XY star of five spins with a uniform cavity mode

With Pauli matrices X, Y, Z, and no cut-off on the quanta, whose energy is the unit,
H = h + a†a + gV(a + a†), g = 0.4,
h = −0.5(X₁X₂ + Y₁Y₂ + X₁X₃ + Y₁Y₃ + X₁X₄ + Y₁Y₄ + X₁X₅ + Y₁Y₅),
V = X₁ + X₂ + X₃ + X₄ + X₅.
Enclose the lowest energy E.

Bounds are rounded outwards (lower ones down, upper ones up). Gaps come from the printed numbers.

h has the lowest level −2.449. With |A|² = A†A, dropping |a + gV|² leaves h − 0.16V² ≥ −6.149, where
V² = 5 + 2(X₁X₂ + X₁X₃ + X₁X₄ + X₁X₅ + X₂X₃ + X₂X₄ + X₂X₅ + X₃X₄ + X₃X₅ + X₄X₅).
The bound ignores the commutators
C = [h, V] = i(Y₁Z₂ + Z₁Y₂ + Y₁Z₃ + Z₁Y₃ + Y₁Z₄ + Z₁Y₄ + Y₁Z₅ + Z₁Y₅),
D = [V, C] = 4(Y₁Y₂ − Z₁Z₂ + Y₁Y₃ − Z₁Z₃ + Y₁Y₄ − Z₁Z₄ + Y₁Y₅ − Z₁Z₅),
C†C = 8 + 2(X₁X₂ + X₁X₃ + X₁X₄ + X₁X₅ + Y₂Y₃ + Z₂Z₃ + Y₂Y₄ + Z₂Z₄ + Y₂Y₅ + Z₂Z₅ + Y₃Y₄ + Z₃Z₄ + Y₃Y₅ + Z₃Z₅ + Y₄Y₅ + Z₄Z₅).

Eigenstates have ⟨[H, Va]⟩ = ⟨(C − V)a − gV²⟩ = 0. Adding cg times this and its adjoint turns the square into |a + g(1 − c)V − gcC|², and leaves h − g²[(1 + c²)V² − c(1 − c)D + c²C†C]. Its lowest level, a lower bound on E for any c, is at least −6.138 at c = 0.02, −6.134 at 0.03, −6.132 at 0.05, −6.154 at 0.1 and −6.215 at 0.15 (near the best of eleven values tried, 8 ms in all). For c = 0.05 the operator is
h − 0.1604V² + 0.0076D − 0.0004C†C = −0.8052 − 0.8216(X₁X₂ + X₁X₃ + X₁X₄ + X₁X₅) − 0.4696(Y₁Y₂ + Y₁Y₃ + Y₁Y₄ + Y₁Y₅) − 0.0304(Z₁Z₂ + Z₁Z₃ + Z₁Z₄ + Z₁Z₅) − 0.3208(X₂X₃ + X₂X₄ + X₂X₅ + X₃X₄ + X₃X₅ + X₄X₅) − 0.0008(Y₂Y₃ + Z₂Z₃ + Y₂Y₄ + Z₂Z₄ + Y₂Y₅ + Z₂Z₅ + Y₃Y₄ + Z₃Z₄ + Y₃Y₅ + Z₃Z₅ + Y₄Y₅ + Z₄Z₅).

The adiabatic bound works with the coordinate q = (a + a†)/2 instead. The zero-point energy of an oscillator of frequency κ gives a†a ≥ (1 − κ²)q² − (1 − κ)/2, and what is left can be minimized at each q. The lowest level of h + 0.8qV is concave in q, so it lies above its chords, and its slope is at most 4 in size. At q = 0, ±0.4, …, ±2.4 it is at least −2.45, −3.848, −5.385, −6.949, −8.525, −10.108, −11.695. With κ = 0.05 the worst piece is −2.193 − 3.9575q + 0.9975q² − 0.475, at q ≈ 1.984, so E ≥ −6.594. A finer and wider grid gives −6.593 at κ = 0.05, and a coherent state at q = 2 gives E ≤ −6.107.

Ritz gives −3.794 with 1 quantum, −4.624 with 2, −5.513 with 4, −6.053 with 8 and −6.1107936 with 16. From below, E ≥ x if every 32×32 pivot Fₙ = h + n − x − (n + 1)g²VFₙ₊₁⁻¹V is positive, where a completed square shows Fₙ ≥ n/2 for large n. With that and Ritz at 36 quanta, E is in [−6.1108031, −6.1108030] (50 ms). Relative to the shift from h's level (≈ 3.66) the gaps are 1.0% (square), 0.58% (commutator) and 13% (adiabatic).

uncertified means | h | V² | D | C†C
lowest level at c = 0 | −2.24 | 24.45 | 4.67 | 16.01
at c = 0.05 | −2.21 | 24.57 | 4.13 | 16.01
Ritz state, with ⟨a†a⟩ ≈ 3.9 | −2.19 | 24.69 | 3.51 | 16.00

As g varies, with the lower bounds on the left:
g | square | commutator (c) | adiabatic (κ) | E | coherent state
0.1 | −2.633 | −2.626 (0.1) | −2.899 (0.55) | [−2.611, −2.610] | −2.591
0.2 | −3.278 | −3.264 (0.1) | −3.666 (0.25) | [−3.240, −3.239] | −3.229
0.3 | −4.452 | −4.435 (0.05) | −4.877 (0.1) | [−4.411, −4.410] | −4.404
0.4 | −6.149 | −6.132 (0.05) | −6.593 (0.05) | [−6.111, −6.110] | −6.107
0.6 | −11.087 | −11.074 (0.03) | −11.556 (0.05) | [−11.059, −11.058] | −11.057
0.8 | −18.055 | −18.046 (0.02) | −18.536 (0) | [−18.036, −18.035] | −18.034